Bounds on the spin states of a linear trimer of e_g ions with five electrons

The cluster has six orbitals and five electrons, with model parameters in eV:
- ions A, B and C: orbitals z² and x²−y² at ε = 0, with x²−y² raised by 0.5; U = 2, J = 0.3
Each atom has Σ εᵢnᵢ + U Σ nᵢ↑nᵢ↓, plus Kanamori's (U − 5J/2)nᵢnⱼ − 2J Sᵢ·Sⱼ + J(c†ᵢ↑c†ᵢ↓cⱼ↓cⱼ↑ + h.c.) for each pair of its orbitals. The hopping −t Σσ (c†ᵢσ cⱼσ + h.c.) has t = 1 for A(z²)–B(z²) and B(z²)–C(z²).

E(S) is this finite model's lowest energy with total spin S, measured from 3.2 eV, the rounded minimum without hopping. Which spin is lowest, and how much of the Hilbert space does a proof need?

Bounds are rounded outwards (lower ones down, upper ones up, after a tiny safety margin that can shift even round values). Differences and percentages come from the printed numbers.

Write n(s) for an atom with n electrons and spin s. The atomic multiplets used below are
- A, B and C: 0(0) at 0; 1(1/2) at 0 and 0.5; 2(1) at 1.6; 2(0) at 1.917 and 2.2; 3(1/2) at 5

Sort the states of spin S into classes by the multiplet on each atom, merging classes that differ by a symmetry of the bond pattern. If a state's parts have lengths xₖ, then ⟨H⟩ ≥ Σ fₖxₖ² − 2Σ τₖₗxₖxₗ, where fₖ is class k's atomic energy and τₖₗ, for l < k, is the norm of the hopping between two classes. So this comparison matrix's lowest eigenvalue bounds E(S) from below. H also conserves the parity of the electron count in each of {A(z²), B(z²), C(z²)}, A(x²−y²), B(x²−y²) and C(x²−y²), so each parity sector can have its own matrix, and E(S) is at least the least of their bounds. Numerically a lowest state lies in (odd, even, odd, odd) for S = 1/2, (odd, odd, even, odd) for S = 3/2 and (even, odd, odd, odd) for S = 5/2. There the matrix has 19 classes for S = 1/2, seven classes for S = 3/2 and two classes for S = 5/2, of which the table lists the main ones.

class | A B C | f | τ to earlier rows, S = 1/2 | τ to earlier rows, S = 3/2 | τ to earlier rows, S = 5/2 | x² at the bound, S = 3/2 | true weight
1 | 2(1) 1(1/2) 2(1) | 0 | no such state | – | no such state | 0.503 | 0.512
2 | 2(1) 2(1) 1(1/2) | 0 | – | no such state | no such state | – | –
3 | 2(1) 1(1/2) 2(1) | 0.5 | no such state | no such state | – | – | –
4 | 2(1) 2(1) 1(1/2) | 0.5 | no such state | no such state | 1.41 to 3 | – | –
5 | 2(0) 2(1) 1(1/2) | 0.6 | – | no such state | no such state | – | –
6 | 2(1) 1(1/2) 2(0) | 0.6 | no such state | – | no such state | 0.058 | 0.059
7 | 2(1) 2(0) 1(1/2) | 0.6 | – | no such state | no such state | – | –
8 | 2(0) 2(1) 1(1/2) | 0.817 | – | no such state | no such state | – | –
9 | 2(1) 1(1/2) 2(0) | 0.817 | 1.18 to 2, 0.681 to 7, 0.500 to 8 | no such state | no such state | – | –
10 | 2(1) 2(0) 1(1/2) | 0.817 | no such state | 1.52 to 1, 0.681 to 6 | no such state | 0.296 | 0.295
11 | 1(1/2) 3(1/2) 1(1/2) | 2.3 | 1.22 to 2, 0.707 to 5, 0.707 to 7, 0.964 to 8 | no such state | no such state | – | –
12 | 3(1/2) 1(1/2) 1(1/2) | 5 + 0.5 − 3.2 = 2.3 | no such state | 0.964 to 10 | no such state | 0.041 | 0.041
13 | 3(1/2) 1(1/2) 1(1/2) | 5 + 0.5 − 3.2 = 2.3 | 1.22 to 2, 0.707 to 5, 0.707 to 7 | no such state | no such state | – | –
14 | 3(1/2) 0(0) 2(1) | 3.4 | no such state | 1.58 to 1, 0.707 to 6, 1.00 to 12 | no such state | 0.080 | 0.082
the rest | … | … | … | … | … | 0.022 | 0.011

With their entries unrounded, the whole matrices' lowest eigenvalues are at least −2.4300, −1.8772 and −0.9143. Next, keep all states below a cut in f. Alone they give an upper bound. Keeping their coupling to the rest, whose own block is replaced by floors from its comparison matrix, gives a lower bound. For S = 3/2 the cuts keep 30, 69 and 84 of 84 states. The last row is a verified diagonalization, and the others took 0.4 s in all.

method | E(1/2) | E(3/2) | E(5/2)
classes by charge alone | ≥ −3.314 | ≥ −2.969 | ≥ −1.415
classes by multiplet | ≥ −2.430 | ≥ −2.033 | ≥ −0.915
classes by multiplet and parity | ≥ −2.430 | ≥ −2.033 | ≥ −0.915
cut at 1 eV | [−2.430, −1.116] | [−2.033, −1.265] | [−0.915, −0.914]
cut at 3 eV | [−1.817, −1.604] | [−1.852, −1.567] | [−0.915, −0.914]
cut at 6 eV | [−1.809, −1.808] | [−1.852, −1.851] | [−0.915, −0.914]
all states | [−1.8089, −1.8088] | [−1.8515, −1.8514] | [−0.9143, −0.9142]

For S = 3/2 the multiplet bound in the sector shown misses the last row's upper end by 0.0258 eV, or 1.4% of |E(3/2)|, which measures the gain from hopping. Making the true state's couplings between classes all negative changes nothing, so the slack comes from its parts not attaining the norms and floors. The ground state is a quartet, and the doublet is 42.5 to 42.7 meV higher. Given its upper bound, the rows down to the cut at 3 eV already exclude the other spins shown. Comparing the bounds by multiplet and parity with each other would wrongly favour S = 1/2.

With every hopping scaled, the bound by multiplet and parity and a numerical eigenvector give these brackets.

factor | E(1/2) | E(3/2) | E(5/2) | width/|E(3/2)|
0.25 | [−0.223, −0.187] | [−0.20700, −0.20624] | [−0.00001, 0.00001] | 0.37%
0.5 | [−0.820, −0.635] | [−0.701, −0.670] | [−0.20711, −0.20710] | 4.6%
1.5 | [−4.189, −3.140] | [−3.564, −3.152] | [−1.62133, −1.62132] | 13%
2 | [−5.993, −4.519] | [−5.123, −4.500] | [−2.32843, −2.32842] | 14%